Grand potential of free fermions on a three-dimensional net with coordination 4, 6 and 8 at T = 1/2

The infinite net has sites A, B and C in each cell (r₁,r₂,r₃). The bonds are A–B, A–B(1,0,0), A–B(1,1,0), A–B(1,0,−1), A–C, A–C(0,0,−1), B–B(0,0,1), B–C, B–C(0,0,−1) and their translates, where a bare letter means cell 0. Spinless fermions hop with the one-particle matrix h, whose elements are −1 on every bond, at zero chemical potential. With Boltzmann's constant 1, bound W = −T ln 2 − Ω, where Ω is the grand potential per site.

Bounds are rounded outwards (lower ones down, upper ones up), and the gaps between them come from the printed numbers.

Over h's eigenvalues ε, Ω = ⟨ε⟩/2 − T⟨ln 2cosh(ε/2T)⟩. So W is the mean of g(x) = (1/2) ln cosh(√x) over the spectrum of x = h². As a sum of T ln(1 + x/ν²) over Matsubara frequencies ν, g has derivatives of alternating sign. The absolute entries of h map the site weights (4, 5, 3) to (26, 32, 18), at most 13/2 times as much, so x ≤ 169/4.

Summing the squares in a row of hᵏ gives the diagonal of h²ᵏ.
At A, h²: 6×1² = 6; h⁴: 6² + 6×2² + 22×1² = 82; h⁶: 3×15² + 13² + 2×12² + 5×6² + 11×4² + 2×3² + 25×2² + 36×1² = 1642.
At B, h²: 8×1² = 8; h⁴: 8² + 8×2² + 24×1² = 120; h⁶: 2×17² + 3×15² + 2×14² + 13² + 12² + 2×6² + 6×5² + 7×4² + 10×3² + 25×2² + 30×1² = 2512.
At C, h²: 4×1² = 4; h⁴: 4² + 6×2² + 12×1² = 52; h⁶: 2×14² + 2×12² + 6² + 2×5² + 6×4² + 8×3² + 12×2² + 36×1² = 1018.

For k = 0, 1, …, the moments mₖ = ⟨xᵏ⟩ begin 1, 6, 254/3, 1724, 43498, 3716248/3, 113646980/3, 1213013192. The means of (169/4 − x)xᵏ begin 145/4, 1013/6, 11119/6, 29341, 3594247/6, 43364498/3.

A Gauss, Radau or Lobatto rule replaces the spectrum by a few weighted nodes with the same moments up to order K, fixing none, one or both ends of x's range as nodes. The others are the roots of a polynomial that is orthogonal under the weight which vanishes at those ends. The rule integrates a Hermite interpolant of g, whose remainder has one sign, so rules with a node at 0 give lower bounds and the others upper bounds.
K = 1: Lobatto gives (145/169) g(0) + (24/169) g(169/4), so W ≥ 0.412.
   Gauss gives g(6), so W ≤ 0.882.
K = 2: Radau gives (73/127) g(0) + (54/127) g(127/9), so W ≥ 0.651.
   Radau gives 0.9643 g(2026/435) + 0.03571 g(169/4) ≈ 0.713 + 0.104, so W ≤ 0.817.
K = 3: Lobatto gives 0.4939 g(0) + 0.49184 g(10.976) + 0.01423 g(169/4) ≈ 0 + 0.6446 + 0.0413, so W ≥ 0.685.
   Gauss, from the roots of 219x² − 5472x + 14290, gives 0.8407 g(2.963) + 0.15934 g(22.024) ≈ 0.4454 + 0.3187, so W ≤ 0.765.
K = 4: Radau, from the roots of 7145x² − 258801x + 1598973, gives 0.4072 g(0) + 0.52836 g(7.9025) + 0.06443 g(28.32) ≈ 0 + 0.560 + 0.149, so W ≥ 0.709.
   Radau, from the roots of x² − 19.413x + 39.292, gives 0.76270 g(2.295) + 0.22985 g(17.12) + 0.0074518 g(169/4) ≈ 0.331 + 0.396 + 0.022, so W ≤ 0.749.
K = 5: Lobatto, from the roots of x² − 30.776x + 164.02, gives 0.3756 g(0) + 0.5277 g(6.857) + 0.09296 g(23.92) + 0.003736 g(169/4) ≈ 0 + 0.509 + 0.195 + 0.011, so W ≥ 0.715.
   Gauss, from the roots of 1953331x³ − 86851512x² + 839397999x − 1050502622, gives 0.6324 g(1.467) + 0.3286 g(11.73) + 0.03899 g(31.27) ≈ 0.191 + 0.449 + 0.096, so W ≤ 0.736.

Gaps are relative to the last row's midpoint, W ≈ 0.725, and some odd K are skipped.
K | W ≥ | W ≤ | gap/W
6 | 0.720 | 0.731 | 1.5%
7 | 0.7219 | 0.7278 | 0.81%
8 | 0.7235 | 0.7268 | 0.46%
10 | 0.72457 | 0.72558 | 0.14%
12 | 0.72490 | 0.72523 | 0.046%
14 | 0.72501 | 0.72513 | 0.017%
These rules and 14 exact moments took 0.4 s. The high-temperature series begins 3/2 − 127/36 + 862/45 − 52819/360 ≈ −129.6, with growing terms. At K = 8, knowing only x ≤ 169/2 gives W ≤ 0.7274, and having no ceiling W ≤ 0.7278, which multiply the gap by 1.2 and 1.3.

Now reverse the hopping's sign on the bond A–C and its translates.
At A, h²: 6×1² = 6; h⁴: 6² + 2×2² + 22×1² = 66; h⁶: 4×13² + 8² + 6² + 2×4² + 3² + 25×2² + 37×1² = 954.
At B, h²: 8×1² = 8; h⁴: 8² + 4×2² + 24×1² = 104; h⁶: 2×15² + 4×13² + 12² + 10² + 8² + 2×4² + 7×3² + 28×2² + 39×1² = 1680.
At C, h²: 4×1² = 4; h⁴: 4² + 2×2² + 12×1² = 36; h⁶: 12² + 10² + 8² + 6² + 2×3² + 11×2² + 44×1² = 450.
The moments become 1, 6, 206/3, 1028, 18506, 379296, …, first differing at m₂. With the same K for both models, it takes K = 5 to prove that this lowers Ω, by W ≥ 0.750 against the old bound, W ≤ 0.736.